A particle in a polyiamond of 27 triangles

·· ·· ▲A ▼B ▲C ▼D ··
▼E ▲F ▼G ▲H ▼I ▲J ··
▲K ▼L ▲M ▼N ▲O ▼P ▲Q
▼R ▲S ▼T ▲U ▼V ▲W ··
·· ▼X ·· ▼Y ▲Z ▼a ··

These equilateral triangles of side 1 are joined along their common edges. Bound the lowest eigenvalue λ₁ of the continuum −∇² with hard walls. Then enclose the next levels.

Bounds are rounded outwards (lower ones down, upper ones up), and the tabulated levels μ are rounded down. Gaps and ratios come from the printed bounds.

The area is 27√3/4, so Faber–Krahn gives λ₁ ≥ 1.554. Along the three lattice directions, chord lengths ℓ are at most (5, 4, 4) in M and N; (4, 4, 4) in L; (5, 4, 3) in H and T. Each chord costs at least π²/ℓ², |∇ψ|² is 2/3 of the three squared derivatives' sum, and no triangle, listed or not, has a smaller Σ1/ℓ² than the first, so λ₁ ≥ (2π²/3)(1/25 + 1/16 + 1/16) ≥ 1.085.

Crouzeix–Raviart functions are linear on each triangle and match only at edge midpoints. Their lowest level μ obeys μu = 16u − 4s, where s sums u over the other edges of an edge's two triangles. By Collatz–Wielandt, the largest s/u for any positive u on the 32 inner edges bounds μ from below:

edge | u | s | s/u ≤
AB | 15 | 34 + 19 = 53 | 3.534
AG | 34 | 15 + 47 + 59 = 121 | 3.559
BC | 19 | 15 + 16 + 36 = 67 | 3.527
CD | 16 | 19 + 36 = 55 | 3.438
CI | 36 | 19 + 16 + 57 + 35 = 127 | 3.528
EF | 27 | 47 + 49 = 96 | 3.556
FG | 47 | 34 + 27 + 49 + 59 = 169 | 3.596
FL | 49 | 27 + 47 + 37 + 64 = 175 | 3.572
GH | 59 | 34 + 47 + 57 + 74 = 212 | 3.594
HI | 57 | 36 + 59 + 74 + 35 = 204 | 3.579
HN | 74 | 59 + 57 + 77 + 72 = 265 | 3.582
IJ | 35 | 36 + 57 + 31 = 124 | 3.543
JP | 31 | 35 + 51 + 23 = 109 | 3.517
KL | 37 | 49 + 17 + 64 = 130 | 3.514
KR | 17 | 37 + 24 = 61 | 3.589
LM | 64 | 49 + 37 + 77 + 67 = 230 | 3.594
MN | 77 | 74 + 64 + 67 + 72 = 277 | 3.598
MT | 67 | 64 + 77 + 46 + 54 = 241 | 3.598
NO | 72 | 74 + 77 + 51 + 57 = 259 | 3.598
OP | 51 | 31 + 72 + 57 + 23 = 183 | 3.589
OV | 57 | 72 + 51 + 49 + 33 = 205 | 3.597
PQ | 23 | 31 + 51 = 82 | 3.566
RS | 24 | 17 + 46 + 20 = 83 | 3.459
ST | 46 | 67 + 24 + 20 + 54 = 165 | 3.587
SX | 20 | 24 + 46 = 70 | 3.500
TU | 54 | 67 + 46 + 49 + 32 = 194 | 3.593
UV | 49 | 57 + 54 + 32 + 33 = 176 | 3.592
UY | 32 | 54 + 49 + 11 = 114 | 3.563
VW | 33 | 57 + 49 + 12 = 118 | 3.576
Wa | 12 | 33 + 7 = 40 | 3.334
YZ | 11 | 32 + 7 = 39 | 3.546
Za | 7 | 12 + 11 = 23 | 3.286

So μ ≥ 16 − 4×277/77 = 124/77, from MN. Liu's bound 1/λ₁ ≤ 1/μ + (0.1893h)² allows for what such functions miss on triangles of side h. With h = 1 it gives λ₁ ≥ 1.522. From above, take a continuous piecewise linear ψ with these values on the lattice with h = 1/2, where dots lie on the wall:

             ·   ·   ·   ·   ·
           ·   4   5   2   ·
 ·   ·   ·   8  11   8   ·
   ·   4  11  15  15   9   ·
     ·  11  18  19  15   7   ·
   ·   8  16  20  18  11   3   ·
 ·   5  11  16  17  12   ·   ·   ·
   ·   5   9  11  11   6   ·
     ·   3   ·   6   6   3   ·
       ·   ·   ·   3   2   ·
         ·       ·   ·   ·

With Σψ² = 4538 and Σψψ′ = 11851 over neighbouring pairs, λ₁ ≤ 32(13614 − 11851)/(13614 + 11851) ≤ 2.216. On finer meshes, the same two methods give:

h | edges | μ | lower | upper | gap/upper | time
1/2 | 145 | 1.879 | 1.847 | 2.206 | 16% | 10 ms
1/4 | 614 | 1.960 | 1.951 | 2.080 | 6.2% | 30 ms
1/8 | 2524 | 1.992 | 1.989 | 2.038 | 2.4% | 40 ms
1/16 | 10232 | 2.0047 | 2.004 | 2.023 | 0.94% | 0.6 s (also bounding λ₂ to λ₉)

The finest mesh also proves λ₂ ≥ ρ = 4.32. For a normalized trial state u of energy Λ < ρ and a field σ with div σ = −Λu, let η² = ∫|σ − ∇u|². Lehmann–Goerisch gives 1/λ₁ ≤ 1/Λ + ρη²/(Λ²(ρ − Λ)).

degree | triangles | η² | lower | upper Λ | gap/upper | time
2 | 108 | 0.0345 | 1.974 | 2.038 | 3.1% | 10 ms
4 | 108 | 0.0086 | 2.002 | 2.019 | 0.84% | 20 ms
2 | 216, graded | 0.0049 | 2.0087 | 2.0179 | 0.46% | 20 ms
4 | 324, graded | 4.1×10⁻⁵ | 2.013468 | 2.0135453 | 0.0038% | 50 ms

With λ₆ ≥ 10.2 and five trial states of degree 4, the matrix form of the same bound gives:

level | Liu, h = 1/16 | lower | upper | upper over λ₁'s
2 | 4.329 | 4.34534 | 4.34556 | 2.16
3 | 5.317 | 5.33822 | 5.33854 | 2.65
4 | 7.212 | 7.23105 | 7.23134 | 3.59
5 | 8.095 | 8.12700 | 8.12777 | 4.04